Onsager's lower bound for Au¹¹⁺

The gold ion Au¹¹⁺ has 68 electrons and a fixed nucleus, with H = Σᵢ(−½∇ᵢ² − 79/rᵢ) + W (continuum, nonrelativistic, atomic units), where W sums 1/rᵢⱼ over 2278 pairs. Bound its lowest energy E by replacing W with a one-electron potential.

Bounds are rounded outwards (lower ones down, upper ones up). Gaps and percentages come from the printed numbers.

The Hartree–Fock determinant [Xe] 4f¹⁴ ¹S gives E ≤ −17832. Its repulsion, 6318, is a spherical Hartree energy of 6650 less X = 332 for exchange and self-interaction. Dropping W leaves hydrogenic shells with 2, 8, 18, 32 and 8 electrons, so E ≥ −79²(2/2 + 8/8 + 18/18 + 32/32 + 8/50) ≥ −25963.

Smear each electron into a unit cloud ∝ exp(−|x − xᵢ|²/s²). By Newton's theorem two clouds repel by at most 1/rᵢⱼ, and the 68 clouds minus any screening charge σ have positive Coulomb energy, a square that we drop. If σ is a sum of Gaussians with charges q and radii a,

W ≥ Σᵢu(rᵢ) − D,  u(r) = Σq erf(r/√(a² + s²))/r − 1/(√(2π)s),  D = ΣΣqq′/√(π(a² + a′²)).

The electrons are now independent, so E is at least the sum of the 68 lowest levels of −½∇² − 79/r + u, less D. One Gaussian, with q = 53.9, a = 0.21 and s = 0.06, makes u = 53.9 erf(r/√0.0477)/r − 1/(0.06√(2π)) and D = 53.9²/(0.21√(2π)) ≤ 5519.11. Sturm counts bound the levels from below, per electron: 1s² −2849.61, 2s² −520.74, 2p⁶ −517.30, 3s² −129.14, 3p⁶ −123.53, 3d¹⁰ −111.23, 4s² −48.02, 4p⁶ −44.78, 4d¹⁰ −38.00, 5s² −28.65, 4f¹⁴ −27.71, 5p⁶ −27.28, so E ≥ −13309.90 − 5519.11 ≥ −18830.

Mean radii run from 0.019 to 1.0, so let each electron take, at each r, the allowed s that makes u largest. Each row refits the parameters (the first four rows start from the later ones), and its gap is measured from −17832.

Gaussians in σ | total charge | allowed widths | E ≥ | gap | gap/X | seconds
1 | 53.9 | 0.06 | −18830 | 998 | 3.01 | 0.5
4 | 68.1 | 0.048 | −18476 | 644 | 1.94 | 0.5
4 | 68 | 0.029, 0.097 | −18261 | 429 | 1.29 | 0.7
5 | 67.95 | 0.022, 0.051, 0.13 | −18206 | 374 | 1.13 | 0.8
1 | 52.4 | all | −18640 | 808 | 2.43 | 0.4
2 | 64.4 | all | −18198 | 366 | 1.10 | 0.5
3 | 66.2 | all | −18158 | 326 | 0.982 | 1
4 | 67.6 | all | −18153 | 321 | 0.967 | 2
5 | 68 | all | −18152 | 320 | 0.964 | 2

Of the first row's gap, more Gaussians alone remove 35%, free widths alone 19%, and both 68%.

With the single width 0.048, (q, a) = (6.4, 0.06), (15.9, 0.13), (30.9, 0.35), (14.9, 0.76) gives D ≤ 6276.98 and, per electron, the lower bounds 1s² −2788.20, 2s² −483.40, 2p⁶ −473.89, 3s² −121.58, 3p⁶ −114.40, 3d¹⁰ −98.12, 4s² −36.38, 4p⁶ −33.03, 4d¹⁰ −26.23, 5s² −17.22, 4f¹⁴ −16.93, 5p⁶ −16.07, so E ≥ −12198.42 − 6276.98 ≥ −18476.

The last row's (q, a) = (1.6, 0.018), (5.5, 0.05), (15.3, 0.13), (32.1, 0.35), (13.5, 0.78) gives D ≤ 6581.49 (the unrounded sum of self-energies near 56.7, 241, 718, 1174, 93.2 and cross terms near 187, 210, 165, 31.2, 682, 563, 107, 1484, 295, 572). At a few radii, with one term for each Gaussian and the smeared electron's self-energy last, adding the terms as rounded:

r | best s | u(r) | screened charge 79 − ru
0.01 | 0.013 | 76 + 119 + 132 + 103 + 20 − 31 = 419 | 74.8
0.03 | 0.018 | 48 + 105 + 129 + 103 + 20 − 22 = 383 | 67.5
0.1 | 0.039 | 16.0 + 53.6 + 107.5 + 100.2 + 19.4 − 10.2 = 286.5 | 50.4
0.3 | 0.091 | 5.3 + 18.3 + 50.6 + 81.2 + 18.5 − 4.4 = 169.5 | 28.2
1 | 0.33 | 1.60 + 5.50 + 15.30 + 31.99 + 12.22 − 1.21 = 65.40 | 13.6
3 | 1.3 | 0.53 + 1.83 + 5.09 + 10.68 + 4.48 − 0.31 = 22.30 | 12.1

Its lowest levels, beside those of the bare nucleus:

subshell | electrons | −79²/2n² | level ≥ | running sum
1s | 2 | −3121 | −2717.55 | −5435.10
2s | 2 | −780 | −464.53 | −6364.16
2p | 6 | −780 | −448.44 | −9054.80
3s | 2 | −347 | −116.15 | −9287.10
3p | 6 | −347 | −108.29 | −9936.84
3d | 10 | −347 | −93.29 | −10869.74
4s | 2 | −195 | −31.44 | −10932.62
4p | 6 | −195 | −27.96 | −11100.38
4d | 10 | −195 | −21.44 | −11314.78
4f | 14 | −195 | −12.55 | −11490.48
5s | 2 | −125 | −10.86 | −11512.20
5p | 6 | −125 | −9.59 | −11569.74

So E ≥ −11569.74 − 6581.49 ≥ −18152, and the gap of 320 is 1.8% of the upper bound's size and 5.1% of the repulsion. Deleting each Gaussian in turn, without refitting, costs 57, 323, 1060, 1472 and 102.

Evaluating each step in the determinant splits the gap (uncertified):

source | first row | last row
smearing | 409 | 138
square: clouds about their mean | 246 | 177
square: that mean minus σ | 277 | 1
the rest: orbital relaxation, mesh and rounding | 66 | 4

The hole energy, u minus the potential of σ, stands in for exchange. Per electron:

orbital | ⟨r⟩ | s there | exchange | hole energy | ratio
1s | 0.019 | 0.015 | −27.7 | −42.4 | 1.5
2s | 0.081 | 0.033 | −11.4 | −19.8 | 1.7
2p | 0.068 | 0.030 | −11.3 | −22.0 | 1.9
3s | 0.20 | 0.064 | −5.74 | −10.4 | 1.8
3p | 0.19 | 0.062 | −5.61 | −11.0 | 2.0
3d | 0.17 | 0.057 | −5.43 | −11.5 | 2.1
4s | 0.45 | 0.13 | −3.03 | −5.46 | 1.8
4p | 0.45 | 0.13 | −2.87 | −5.47 | 1.9
4d | 0.46 | 0.13 | −2.57 | −5.33 | 2.1
4f | 0.48 | 0.14 | −2.10 | −4.95 | 2.4
5s | 0.97 | 0.32 | −1.05 | −2.26 | 2.2
5p | 1.0 | 0.33 | −0.876 | −2.13 | 2.4

Summed over the determinant's electrons, hole energies overshoot exchange by 29, 81, 102, 88 and 9.9 in shells n = 1, 2, 3, 4 and 5. The gap is 35 times the 5p orbital's binding energy, 9.02, far too coarse for ionization energies.